An electron in a disc with a harmonic potential and a Neumann wall: Temple and Lehmann bounds

In effective atomic units, H = −½∇² + 0.00125r² acts in the 2D continuum region r < 5, with ∂ψ/∂r = 0 at r = 5. States go as e^(imφ). Enclose E, the lowest level with m = −1. Levels are counted within that sector.

Bounds, including intermediate ones, are rounded outwards (lower ones down, upper ones up). Gaps come from the printed numbers.

If E < ρ ≤ E₂, the second level, then (H − E)(H − ρ) ≥ 0. That gives Temple's E ≥ ⟨H⟩ − variance/(ρ − ⟨H⟩) whenever ⟨H⟩ < ρ. Since 0.00125r² ≥ 0, and the second level without it is at least 0.5684, E₂ ≥ 0.5684. Rounding down, take ρ = 0.56.

Put r = 5x and write the radial function as r f(x). On 0 < x < 1,
  Hf = [−16x f″ − 48f′ + 25x³ f]/(800x).
The measure is x³ dx, and f needs f′(1) = −f(1). The first three basis functions are
  f₁ = 3 − x²,  Hf₁ = 4/25 + (3/32)x² − (1/32)x⁴
  f₂ = 5x² − 3x⁴,  Hf₂ = −4/5 + (36/25)x² + (5/32)x⁴ − (3/32)x⁶
  f₃ = 7x⁴ − 5x⁶,  Hf₃ = −(84/25)x² + (24/5)x⁴ + (7/32)x⁶ − (5/32)x⁸
i, j | ⟨fᵢ, fⱼ⟩ | ⟨fᵢ, Hfⱼ⟩ | ⟨Hfᵢ, Hfⱼ⟩
1, 1 | 11/8 | 1151/9600 | 165029/15360000
1, 2 | 21/20 | 1843/19200 | 310727/26880000
2, 2 | 7/8 | 20399/168000 | 9019033/215040000
1, 3 | 101/120 | 2671/33600 | 2563541/215040000
2, 3 | 31/42 | 169027/1344000 | 2223871/35840000
3, 3 | 31/48 | 301943/2016000 | 10576621/92160000

Alone, f₁ has ⟨H⟩ = 1151/13200 ≈ 0.0871970 and variance 2.106e-4. Subtracting 2.106e-4/0.4728 ≈ 0.0004454 gives E ≥ 0.086751.
The 2×2 secular equation ε² − 0.698503ε + 0.0531087 ≈ 0 has roots 0.086825 and 0.61168 (rounded up), so E ≤ 0.086825. Lehmann's vector, which maximizes the Temple bound, is near
  f = 11f₁ − f₂ = 33 − 16x² + 3x⁴,
  Hf = 64/25 − (327/800)x² − ½x⁴ + (3/32)x⁶,
with ⟨H⟩ ≈ 0.08683349 and variance 5.273e-6. Subtracting 5.273e-6/0.4732 ≈ 0.00001114 gives E ≥ 0.0868223.
The 3×3 secular equation ε³ − 2.40777ε² + 1.21178ε − 0.0877150 ≈ 0 has roots 0.086824, 0.58045 and 1.7405 (rounded up), so E ≤ 0.086824. Lehmann's vector is near
  f = 82f₁ − 10f₂ + f₃ = 246 − 132x² + 37x⁴ − 5x⁶,
  Hf = 528/25 − (4029/400)x² + (27/40)x⁴ + (37/32)x⁶ − (5/32)x⁸,
with ⟨H⟩ ≈ 0.08682322257 and variance 2.2254e-8. Subtracting 2.2254e-8/0.47318 ≈ 0.00000004703 gives E ≥ 0.0868231755.

The gap is given relative to Δ = E₂ − E ≈ 0.493:
functions | Ritz upper | Temple with Ritz's vector | Lehmann lower | gap/Δ | seconds
1 | 0.08720 | 0.08675 | 0.08675 | 9.1e-4 | 0.001
2 | 0.0868247 | 0.0868188 | 0.0868224 | 4.7e-6 | 0.003
3 | 0.086823194 | 0.086823165 | 0.086823176 | 3.7e-8 | 0.003

The lower bound that each floor gives, with three functions (the last is min Hψ/ψ for a polynomial with one node):
floor | ρ | Lehmann
potential's minimum | 0.5684 | 0.0868231784
local energy | 0.579 | 0.0868231883
That improves the best lower bound to 0.0868231883.

Local-energy bounds on the lowest level at four values of m:
m | lower | upper
0 | 0.01536 | 0.01537
1 | 0.08682 | 0.08683
2 | 0.20753 | 0.20754
3 | 0.37523 | 0.37524
So E lies above the lowest level of m = 0, and below every level of m = 2 and 3.